Bound states of a tree with seven attractive vertices and two leads

The wires are AB, AC, BD, BE, DF, EG, EH, HI of length 1. Half-infinite leads start at B and G. A continuous ψ has the energy ∫ψ′² + Σαψ(vertex)², with α = −1 at A, D, E, F, G, H and I; α = 0 at B and C. Count the levels λ = −κ² below the continuum, and bound them.

Bounds on λ and κ are rounded outwards (lower ones down, upper ones up), and for the supersolution κ coth κℓ is rounded down and κ/sinh κℓ up. Percentages and factors come from the printed bounds, and are rounded up.

For given vertex values, named after the vertices, the least energy is approached with ψ linear on the wires and nearly constant on the leads:

A² + 3B² + C² + D² + 2E² + H² − 2AB − 2AC − 2BD − 2BE − 2DF − 2EG − 2EH − 2HI
= (C − A)² + (D − B − F)² − (F + B)² + 3(B − A/3 − E/3)² − (1/3)(A + E)² + 2(E − G/2 − H/2)² − (1/2)(G + H)² + (H − I)² − I².

With four negative squares, there are exactly four negative levels.

Cutting every wire at its midpoint lowers all levels, and forcing ψ = 0 at a vertex's neighbours raises the lowest. Either way, each attractive vertex is left at the centre of a star, whose κ solves one equation.

vertex | cut star | pinned star
A, D, H | κ[2 tanh(κ/2)] = 1, κ ≤ 1.044 | unbound: Σ1/ℓ = 2 ≥ 1
E | κ[3 tanh(κ/2)] = 1, κ ≤ 0.84 | unbound: Σ1/ℓ = 3 ≥ 1
F, I | κ[tanh(κ/2)] = 1, κ ≤ 1.544 | unbound: Σ1/ℓ = 1 ≥ 1
G | κ[1 + tanh(κ/2)] = 1, κ ≤ 0.739 | unbound: Σ1/ℓ = 1 ≥ 1

So λ₁ ≥ −2.39. No pinned star binds, though the network does.

For given vertex values, the least energy plus κ²∫ψ² is a quadratic form. Its matrix Q has the diagonal α + κ×(leads) + Σκ coth κℓ and the off-diagonals −κ/sinh κℓ. At κ = 1.17, (κ coth κℓ, κ/sinh κℓ) is (1.419, 0.804) for ℓ = 1. Rounded down and applied to (3, 4, 2, 13, 9, 25, 5, 26, 50), Q gives

A: 1.838×3 − 0.804×(4 + 2) = 0.69
B: 5.427×4 − 0.804×(3 + 13 + 9) = 1.608
C: 1.419×2 − 0.804×3 = 0.426
D: 1.838×13 − 0.804×(4 + 25) = 0.578
E: 3.257×9 − 0.804×(4 + 5 + 26) = 1.173
F: 0.419×25 − 0.804×13 = 0.023
G: 1.589×5 − 0.804×9 = 0.709
H: 1.838×26 − 0.804×(9 + 50) = 0.352
I: 0.419×50 − 0.804×26 = 0.046

Such a positive vector with no negative row (a supersolution) makes Q positive semidefinite, so λ₁ ≥ −1.3689. In general Q has one negative pivot for each level below −κ². Take the pivots from A to I.

At κ = 1.161 they are 1.83, 5.05, 1.03, 1.70, 3.10, 0.029, 1.36, 1.57, 0.00010, and at 1.16 the negative one is I's −0.0015, so −1.3480 ≤ λ₁ ≤ −1.3456.
At κ = 1.137 they are 1.80, 4.96, 1.00, 1.66, 3.05, −0.0022, 1.46, 1.72, 0.013, and at 1.136 the negative ones are F's −0.0035 and I's −0.0020, so −1.2928 ≤ λ₂ ≤ −1.2904.
At κ = 0.515 they are 1.17, 3.00, 0.103, 0.264, −1.78, 2.72, −0.038, 11.3, 0.0058, and at 0.514 the negative ones are E's −2.0, G's −0.045 and I's −0.0067, so −0.2653 ≤ λ₃ ≤ −0.2641.
At κ = 0.345 they are 1.08, 2.57, −0.160, 1.42, 2.38, −0.659, −0.0050, 30.8, 0.0082, and at 0.344 the negative ones are C's −0.16, F's −0.66, G's −0.0072 and I's −0.0049, so −0.11903 ≤ λ₄ ≤ −0.11833.

Against those upper bounds, κ² of the deepest cut stars overstates the binding energies by at most 78%, 85%, a factor of 4.2 and a factor of 9.3, and the supersolution, with κ set just above the numerical ground state's, overstates the first by at most 1.8%.

With R the inverse of the zero-energy form's matrix, changing one α by −1/Rᵥᵥ makes that form singular, and a level passes through zero.

vertex | α | Rᵥᵥ | the count becomes
A | −1 | −3 | 3 for α ≥ −2/3
B | 0 | 0 | 4 for every α
C | 0 | −2 | 3 for α ≥ 1/2
D | −1 | 0 | 4 for every α
E | −1 | 0 | 4 for every α
F | −1 | −1 | 3 for α ≥ 0
G | −1 | −2 | 3 for α ≥ −1/2
H | −1 | 0 | 4 for every α
I | −1 | −1 | 3 for α ≥ 0